The 3pσ level of LiHe⁴⁺ at R = 4 bohr

An electron in ℝ³ has H = −½Δ − 3/r_A − 2/r_B in atomic units, with A and B fixed 4 apart. In ξ = (r_A+r_B)/4 and η = (r_B−r_A)/4, 3pσ has axial angular momentum m = 0, one node in ξ and one node in η. We enclose the 3pσ eigenvalue E.

Bounds are rounded outwards (lower ones down, upper ones up). Gaps and percentages come from the printed numbers, unless stated otherwise.

At R = 0 the level is the 3p state of charge 5, at −25/18. 2sσ and 3pσ never cross, so at large R they end at −9/8 (n = 2 on A) and −1/2 (n = 2 on B) (in a tie B's state is lower, as it feels the larger neighbour), 3pσ with parabolic numbers n₁ = 1, n₂ = 0.

With E = −(1/8)p², 2r_Ar_B(H−E) splits into
X = −∂(ξ²−1)∂ + p²(ξ²−1) − 20ξ on ξ > 1 and Y = −∂(1−η²)∂ + p²(1−η²) − 4η on |η| < 1.
Let α be X's second eigenvalue, and β Y's second. Both grow with p, and they cancel at the p of 3pσ. So any p and λ with α ≥ λ ≥ −β prove E ≥ −(1/8)p², and the reverse inequalities prove the reverse.

For a lower bound take p = 2.95 and λ = −7.5, and put ν = 20/2p = 200/59 and x = 5.9(ξ−1). Expand in Laguerre functions, f = e^(−x/2) Σ cₖLₖ(x). X is the diagonal 11.8(k+1/2) − ν(ν−1) − 20, plus D†D with D = x d/dx + x/2 − 141/59. D†D is a sum of squares that link neighbouring k. Dropping the squares that reach k ≥ 3 can only lower X + 7.5. It leaves a diagonal tail ≥ 20.6 and this form, exact in the proof and rounded here:
−14.70c₀² − 2.901c₁² + 8.899c₂² + (2.390c₀ + c₁)² + (1.390c₁ + 2c₂)².
Gaussian elimination, here and below on the exact form, gives the pivots −8.99 (c₀), 0.666 (c₁), 1.29 (c₂). Each negative one counts an eigenvalue under λ, and with one negative pivot, α ≥ −7.5.

On series Σ (2l+1)uₗPₗ(η) of Legendre polynomials, Y − 7.5 has the form Σ [(2l+1)(l²+l−11.5)uₗ² + 4(l+1)(uₗ−uₗ₊₁)² + 8.7025(l+1)(l+2)(uₗ−uₗ₊₂)²/(2l+3)]. Dropping the squares that reach l ≥ 5 leaves a tail ≥ 18.5 and this symmetric 5×5 band matrix:
l | diagonal | to l+1 | to l+2 | pivot
0 | −1.698 | −4 | −5.802 | −1.70
1 | −6.057 | −8 | −10.44 | 3.36
2 | 13.22 | −12 | −14.92 | 23.5
3 | 41.94 | −16 | – | 8.20
4 | 107.4 | – | – | 79.0
With one negative pivot, β ≥ 7.5 and E ≥ −(1/8)(2.95)² ≥ −1.088.

For an upper bound keep every square, but set the coefficients with k ≥ 3 or l ≥ 5 to zero, which can only raise α and β. At p = 2.92, λ = −7.7 and ν = 250/73, X + 7.7 gives
−14.76c₀² − 3.084c₁² + 8.596c₂² + (2.425c₀ + c₁)² + (1.425c₁ + 2c₂)² + (0.4247c₂)²,
with pivots −8.88 (c₀), 0.608 (c₁), −0.582 (c₂), so α < −7.7. Y − 7.7 gives Σ [(2l+1)(l²+l−11.7)uₗ² + 4(l+1)(uₗ−uₗ₊₁)² + 8.5264(l+1)(l+2)(uₗ−uₗ₊₂)²/(2l+3)]:
l | diagonal | to l+1 | to l+2 | pivot
0 | −2.016 | −4 | −5.684 | −2.02
1 | −6.868 | −8 | −10.23 | 1.07
2 | 11.80 | −12 | −14.62 | 17.8
3 | 59.28 | −16 | – | −59.8
4 | 148.6 | – | – | 137
With 2 negative pivots, β < 7.7 and E < −1.065.

Keeping N Laguerre and L Legendre terms, and tuning p, gives these bounds on E. The spreads are the distances between the two bounds on α, and on β, at the true p.
N | L | α spread | β spread | lower | upper | gap/(−E) | time
0 | 0 | – | – | −2.22 | none | – | 6 ms
3 | 3 | 0.007 | 2 | −1.26 | −1.06 | 19% | 7 ms
3 | 5 | 0.007 | 0.1 | −1.0807 | −1.0740 | 0.62% | 8 ms
3 | 7 | 0.007 | 0.0006 | −1.07482 | −1.07434 | 0.045% | 6 ms
4 | 7 | 3×10⁻⁵ | 0.0006 | −1.074517 | −1.074477 | 0.0037% | 5 ms
4 | 9 | 3×10⁻⁵ | 1×10⁻⁶ | −1.0744805 | −1.0744788 | 0.00016% | 7 ms
5 | 9 | 4×10⁻⁷ | 1×10⁻⁶ | −1.074479437 | −1.074479341 | 8.9×10⁻⁶% | 6 ms
The first row, with no squares, solves 6p + 10/p − 100/p² = 22. With long cuts but one whole group of squares omitted, the bound is −1.58 without 4(1−η) (47% too low), −1.52 without p²(1−η²) (41% too low) and −1.23 without D†D (14% too low).

Uncertified, the eigenfunctions of X and Y for 3pσ have ⟨ξ⟩ = 1.558, ⟨ξ²⟩ = 2.657, ⟨η⟩ = −0.602 and ⟨η²⟩ = 0.538. So ⟨1/r_A⟩ = (1/2)(1.558 − 0.602)/(2.657 − 0.538) = 0.226, ⟨1/r_B⟩ = (1/2)(1.558 + 0.602)/(2.657 − 0.538) = 0.510. Their unrounded values give ⟨−½Δ⟩ = 0.621 and, by the virial theorem, dE/dR = 0.11.

Stretching LiHe⁴⁺ in 3pσ, cuts that reach a gap of 0.01% before rounding give:
R | p | N | L | E
2 | 1.7 | 3 | 6 | [−1.3873, −1.3872]
4 | 2.9 | 4 | 7 | [−1.0746, −1.0744]
6 | 4.0 | 4 | 8 | [−0.90845, −0.90843]
10 | 6.2 | 4 | 9 | [−0.76172, −0.76167]
15 | 8.8 | 4 | 11 | [−0.68189, −0.68186]
30 | 16 | 4 | 15 | [−0.59523, −0.59520]